The ground-state spin of Mn₅Ni₄ as a 9-site fragment of the triangular lattice

Sites 1, 3, 6, 9 are Ni²⁺ (s = 1); sites 2, 4, 5, 7, 8 are Mn²⁺ (s = 5/2). H = Σ J Sᵢ·Sⱼ over 11 bonds (model values, cm⁻¹):
J = 8 on 1–4, 2–6, 3–7, 5–6, 6–7, 7–9
J = −8 on 6–9
J = 1 on 2–5, 4–5, 4–8, 5–8
Without diagonalizing, which total spin from 1/2 to 33/2 has the least energy E(S)? M is the total Sᶻ.

Bounds are rounded outwards (lower ones down, upper ones up) unless marked “about”. Differences and the percentage come from the printed bounds.

Lieb–Mattis fails on the loop 2–5–6–2, with its 3 antiferromagnetic bonds. A best collinear state turns 2, 4, 5, 7 down and frustrates 2–5, 4–5, for an energy −153 + 2×12.5 = −128 and |M| = 7/2. Others tie with it at |M| = 1/2 and 11/2.

S(A) sums the spins on the sites A, and a ⊗ b → c gives the sizes of two spins and of their sum. In a coupled state Sᵢ acts as gᵢS(A) (projection theorem), with g = 1 at first. Joining A to B adds the energy K times the product S(A)·S(B), where K = Σ J gᵢgⱼ over the bonds between them:
  Align S(2,7) to 5: g = 1/2.
  Align S(3,9) to 2: g = 1/2.
  S₁ with S₄, 1 ⊗ 5/2 → 3/2: product (3.75 − 2 − 8.75)/2 = −3.5, K = 8, energy −28; g scales by (2 − 3.5)/3.75 = −2/5 and 7/5.
  S(2,7) with S(3,9), 5 ⊗ 2 → 3: product (12 − 30 − 6)/2 = −12, K = 2×8×(1/2)×(1/2) = 4, energy −48; g scales by (30 − 12)/12 = 3/2 and −1/2.
  S(1,4) with S₈, 3/2 ⊗ 5/2 → 2: product (6 − 3.75 − 8.75)/2 = −3.25, K = 1×(7/5) = 1.4, energy −4.55; g scales by (3.75 − 3.25)/6 = 1/12 and 11/12.
  S(1,4,8) with S₆, 2 ⊗ 1 → 3: product (12 − 6 − 2)/2 = 2, K = 0, energy 0; g scales by (6 + 2)/12 = 2/3 and 1/3.
  S(2,3,7,9) with S₅, 3 ⊗ 5/2 → 11/2: product (35.75 − 12 − 8.75)/2 = 7.5, K = 1×(3/4) = 0.75, energy 5.625; g scales by (12 + 7.5)/35.75 = 6/11 and 5/11.
  S(1,4,6,8) with S(2,3,5,7,9), 3 ⊗ 11/2 → 5/2: product (8.75 − 12 − 35.75)/2 = −19.5, K = 1×(7/90)×(5/11) + 2×8×(1/3)×(9/22) + 8×(1/3)×(5/11) − 8×(−3/22)×(1/3) + 1×(5/11)×(11/18) = 403/99, energy −5239/66.
So min E ≤ −28 − 48 − 4.55 + 5.625 − 5239/66 < −154.30, with S = 5/2. A matrix-product state certifies E(5/2) ≤ −159.96. Any sector with a lower bound above that is out.

Split H − 12M into solvable pieces, whose minima add up to a lower bound. M′ is a piece's own M:
  6 S₁·S₄ − 4M′ is least at 1 ⊗ 5/2 → 3/2: 6×(−3.5) − 4×(3/2) = −27
  3.2 S₂·S₆ − 8M′ is least at 5/2 ⊗ 1 → 3/2: 3.2×(−3.5) − 8×(3/2) = −23.2
  S₅·S₈ − 5M′ is least at 5/2 ⊗ 5/2 → 4: 1.25 − 5×4 = −18.75
  −8 S₆·S₉ is least at 1 ⊗ 1 → 2: 8×(−1) = −8
  S₄·S(1,5) − 3M′ is least at 5/2 ⊗ 7/2 → 2: −9.25 − 3×2 = −15.25
  S₄·S(1,8) − 5M′ is least at 5/2 ⊗ 7/2 → 4: −2.25 − 5×4 = −22.25
  S₆·S(2,7) is least at 1 ⊗ 5 → 4: −6
  4.2 S₆·S(5,7) is least at 1 ⊗ 5 → 4: 4.2×(−6) = −25.2
  2.8 S₆·S(2,5,7) is least at 1 ⊗ 15/2 → 13/2: 2.8×(−8.5) = −23.8
  8 S₇·S(3,9) − 12M′ is least at 5/2 ⊗ 2 → 1/2: 8×(−7) − 12×(1/2) = −62
  0.5 S(2,5,6)² − 4M′ is least at spin 3: 0.5×12 − 4×3 = −6
Bonds in several pieces get their full J: 6 + 2×1 = 8 on 1–4; 3.2 + 2.8 + 2×1 = 8 on 2–6; 4.2 + 2.8 + 1 = 8 on 5–6, 6–7. The pieces' fields total 5 + 4 + 3 = 12 on 1, 4, 5; 8 + 4 = 12 on 2, 6; 12 on 3, 7, 9; 2×5 = 10 on 8. The field missing on single spins costs at most 2×(5/2) = 5. Subtract the squares' s(s+1) terms, 9.75. The sum is −27 − 23.2 − 18.75 − 8 − 15.25 − 22.25 − 6 − 25.2 − 23.8 − 62 − 6 − 5 − 9.75 = −252.2, so at M = S, E(S) ≥ −252.2 + 12S. That reaches −159.96 at S ≈ 7.69, and excludes S ≥ 17/2.

A moment bound minimizes ⟨H⟩ requiring only ⟨O†O⟩ ≥ 0 for spin polynomials O of a given degree (at degree 3, scalars and vectors on connected sites), and that S² acts as S(S+1) in the moments used. Optimality adds two facts about a sector's lowest state: ⟨[H, Sᵢ·Sⱼ×Sₖ]⟩ = 0, and ⟨[O, [H, O]]⟩ ≥ 0 for O = Σ c Sᵢ·Sⱼ. Certified bounds on E(S) (costs are for S = 5/2), with a dash where one wasn't run:
S | multiplets | degree 1 (36 moments, <0.1 s) ≥ | degree 2 (702, 0.3 s) ≥ | + optimality (702, 1 s) ≥ | + degree 3 (2062, 5 s) ≥ | trial ≤
1/2 | 3007 | −219.36 | −157.77 | – | – | –
3/2 | 5588 | −220.94 | −159.90 | −159.78 | −159.49 | −159.46
5/2 | 7407 | −221.15 | −160.42 | −160.29 | −160.00 | −159.96
7/2 | 8288 | −220.55 | −159.73 | −159.60 | −159.29 | −159.24
9/2 | 8245 | −219.20 | −158.20 | – | – | –
11/2 | 7452 | −216.99 | −155.74 | – | – | –
13/2 | 6178 | −210.31 | −150.11 | – | – | –
15/2 | 4712 | −201.90 | −143.01 | – | – | –
The spins not listed are already excluded.

Degree 1 removes none; degree 2 removes S = 1/2, 3/2 and 7/2 to 15/2. E(5/2) is enclosed to 0.04 cm⁻¹ (0.025% of 159.96). So the ground state has S = 5/2, and not the collinear 1/2, 7/2 or 11/2. The lowest level of another spin lies between −159.49 + 159.96 = 0.47 and −159.46 + 160 = 0.54 cm⁻¹ higher. In H − hM, no higher spin crosses before h = −159.29 + 159.96 = 0.67 cm⁻¹, about 0.72 T at g = 2 (0.9337 cm⁻¹ per tesla).

Uncertified mean ⟨Sᶻᵢ⟩ at M = S = 5/2 in the last relaxation (trial state in brackets): 0.25 (0.24) on {1}, 2.20 (2.20) on {2}, −0.58 (−0.58) on {3}, −0.77 (−0.75) on {4}, 1.82 (1.83) on {5}, −0.68 (−0.68) on {6}, 1.60 (1.60) on {7}, −0.74 (−0.75) on {8}, −0.60 (−0.60) on {9}. Over all sites they add up to M, apart from rounding.